Ground-space overlaps and the gap of a qutrit chain with a matrix-product ground state

On an infinite chain with the states |0⟩, |1⟩, |2⟩, Ω has amplitudes ⋯A(s₁)A(s₂)⋯, where
A(0) = [[2,−1], [−1,1]]
A(1) = [[0,1], [−1,2]]
A(2) = [[1,0], [0,−1]]
In H = Σhᵢ, each h projects 2 adjacent sites on the kernel of their density matrix in Ω. Bound the bulk gap Δ.

All bounds are rounded outwards (lower ones down, upper ones up). Percentages come from the printed bounds.

The entries of A(s₁)A(s₂) give the 2-site states that occur in Ω:
(1,1): 5|00⟩ + |01⟩ + 2|02⟩ − |10⟩ − |11⟩ + 2|20⟩ + |22⟩
(1,2): −3|00⟩ + |02⟩ + |10⟩ + 2|11⟩ − |12⟩ − |20⟩ + |21⟩
(2,1): −3|00⟩ − |01⟩ − |02⟩ − 4|10⟩ − 2|11⟩ − |12⟩ + |20⟩ + |21⟩
(2,2): 2|00⟩ + |01⟩ − |02⟩ + 3|10⟩ + 3|11⟩ − 2|12⟩ − |20⟩ − 2|21⟩ + |22⟩
They span 4 of 9 dimensions. Products of length 2 span all 2×2 matrices and 3 sites have exactly 4 zero-energy states. So on any longer stretch those differ only by their end indices, and Ω is the infinite chain's only one.

Lower bounds. Let εₘ be the least nonzero level of m consecutive terms with open ends. Terms more than 1 apart commute, so their products are ≥ 0, and ‖h‖ ≤ 1. Squaring the block and adding its translates, as Knabe did, then gives Δ ≥ (mεₘ − 1)/(m − 1), which no length below makes positive. Gosset and Mozgunov's weights j(m + 1 − j) on the terms give (35/32)(ε₅ − 1/7) at m = 5. A semidefinite program also finds a γ for which H² − γH splits into positive m-term pieces and positive distant products, so Δ ≥ γ.
m | largest matrix | εₘ ≥ | Gosset–Mozgunov | unknowns in the program | γ | seconds
2 | 27 | 0.1501 | none | 15 | 0.144 | 0.02
3 | 81 | 0.1446 | none | 276 | 0.163 | 0.2
4 | 243 | 0.1435 | none | 3003 | 0.1706 | 9.7
5 | 729 | 0.1435 | 0.000703 | – | not run | 0.5

The transfer map E(X) = ΣA(s)XA(s)ᵀ is [[5,−2,−2,2], [−2,1,0,1], [−2,0,1,1], [2,−3,−3,6]] on X₁₁,X₁₂,X₂₁,X₂₂. From (x − 1)²(x − 3)(x − 8) = 0 its top eigenvalue is λ = 8, with left eigenvector L = [[2,−1], [−1,1]] and right R = [[10,−1], [−1,13]]. The next in modulus is 3, so the correlation length is 1.02.

Inner products of n-site ground states are entries of Eⁿ:
E²: [[37,−18,−18,18], [−10,2,1,3], [−10,1,2,3], [34,−25,−25,34]]
E³: [[293,−146,−146,146], [−50,13,12,1], [−50,12,13,1], [338,−195,−195,222]]
E⁴: [[2341,−1170,−1170,1170], [−298,110,109,−69], [−298,109,110,−69], [2914,−1537,−1537,1618]]
E⁵: [[18725,−9362,−9362,9362], [−2066,913,912,−791], [−2066,912,913,−791], [23954,−12219,−12219,12462]]
They fix δ = ‖G_XY G_YZ − G_XYZ‖, where G projects on the zero-energy states of adjacent stretches X, Y, Z. Following Fannes, Nachtergaele and Werner, cover the chain by blocks XY of m terms, s = |X| = |Z| sites apart. Each is at least εₘ(1 − G), and those projectors add up to an operator with gap at least 1 − 2δ. Averaging over the s placements gives Δ ≥ (s/m)εₘ(1 − 2δ):
2+1+2 sites: δ ≤ 0.738, no bound
2+2+2 sites: δ ≤ 0.335, Δ ≥ (2/3)·0.1446·0.33 ≥ 0.0318
3+2+3 sites: δ ≤ 0.305, Δ ≥ (3/4)·0.1435·0.39 ≥ 0.0419
3+3+3 sites: δ ≤ 0.123, Δ ≥ (3/5)·0.1435·0.754 ≥ 0.0649
Nachtergaele's martingale method instead sorts an excitation by the leftmost site Z at which it leaves the ground space. If YZ has n sites and m terms, X is infinite and δ√n < 1, then Δ ≥ εₘ(1 − δ√n)²/m:
∞+2+1 sites: δ ≤ 0.266, δ√3 ≤ 0.461, Δ ≥ 0.1501·0.539²/2 ≥ 0.0218
∞+3+1 sites: δ ≤ 0.104, δ√4 ≤ 0.208, Δ ≥ 0.1446·0.792²/3 ≥ 0.0302
∞+4+1 sites: δ ≤ 0.0403, δ√5 ≤ 0.091, Δ ≥ 0.1435·0.909²/4 ≥ 0.0296
∞+5+1 sites: δ ≤ 0.0154, δ√6 ≤ 0.038, Δ ≥ 0.1435·0.962²/5 ≥ 0.0265

One site has density matrix [[211,46,24], [46,38,−4], [24,−4,31]]/280. A single mode Σₓe^(ikx)(Oₓ − ⟨O⟩)Ω is orthogonal to Ω, so Δ is at most its energy f/S, where f and S are the Fourier sums over all x of ⟨O₀†HOₓ⟩ and of the connected Cₓ = ⟨O₀†Oₓ⟩. Cₓ and S come from unrounded values:
O | ⟨O⟩ | C₀, C₁, C₂ | f | k | S | Δ ≤
|0⟩⟨0| | 211/280 | 0.186, 0.0759, 0.0252 | 0.1838 + 0.07278 cos k | 0 | 0.4164 | 0.617
|0⟩⟨1| | 23/140 | 0.109, 0.00962, −0.00316 | 0.1201 + 0.01174 cos k | π/3 | 0.1258 | 1.01
|0⟩⟨2| | 3/35 | 0.103, 0.0172, 0.0136 | 0.100 − 0.0107 cos k | 0 | 0.184 | 0.486
|1⟩⟨0| | 23/140 | 0.727, 0.00962, −0.00316 | 0.82835 − 0.11552 cos k | 0 | 0.73260 | 0.974
|1⟩⟨1| | 19/140 | 0.117, 0.0222, 0.00809 | 0.1170 − 0.009860 cos k | 0 | 0.1875 | 0.572
|1⟩⟨2| | −1/70 | 0.111, 0.00605, 0.00220 | 0.1305 − 0.006551 cos k | 0 | 0.1296 | 0.957
|2⟩⟨0| | 3/35 | 0.746, 0.0172, 0.0136 | 0.7857 − 0.2008 cos k | 0 | 0.8273 | 0.707
|2⟩⟨1| | −1/70 | 166/1225, 0.00605, 0.00220 | 0.1733 − 0.004064 cos k | 0 | 0.1546 | 1.10
|2⟩⟨2| | 31/280 | 0.0985, 33/9800, 19/78400 | 0.1181 − 0.0004769 cos k | 0 | 0.1055 | 1.12
Optimizing a plane wave of one tensor that replaces the A's on 1, 2, 3, 4, 5 sites (8, 24, 72, 216, 648 parameters, 2 s) gives Δ ≤ 0.1765, 0.1755, 0.1752, 0.1751, 0.1751 at k = 0.

So 0.1706 ≤ Δ ≤ 0.1751, a width of 2.6% of the upper bound. Overlapping blocks reach 37% of the upper bound, and the martingale method 17%.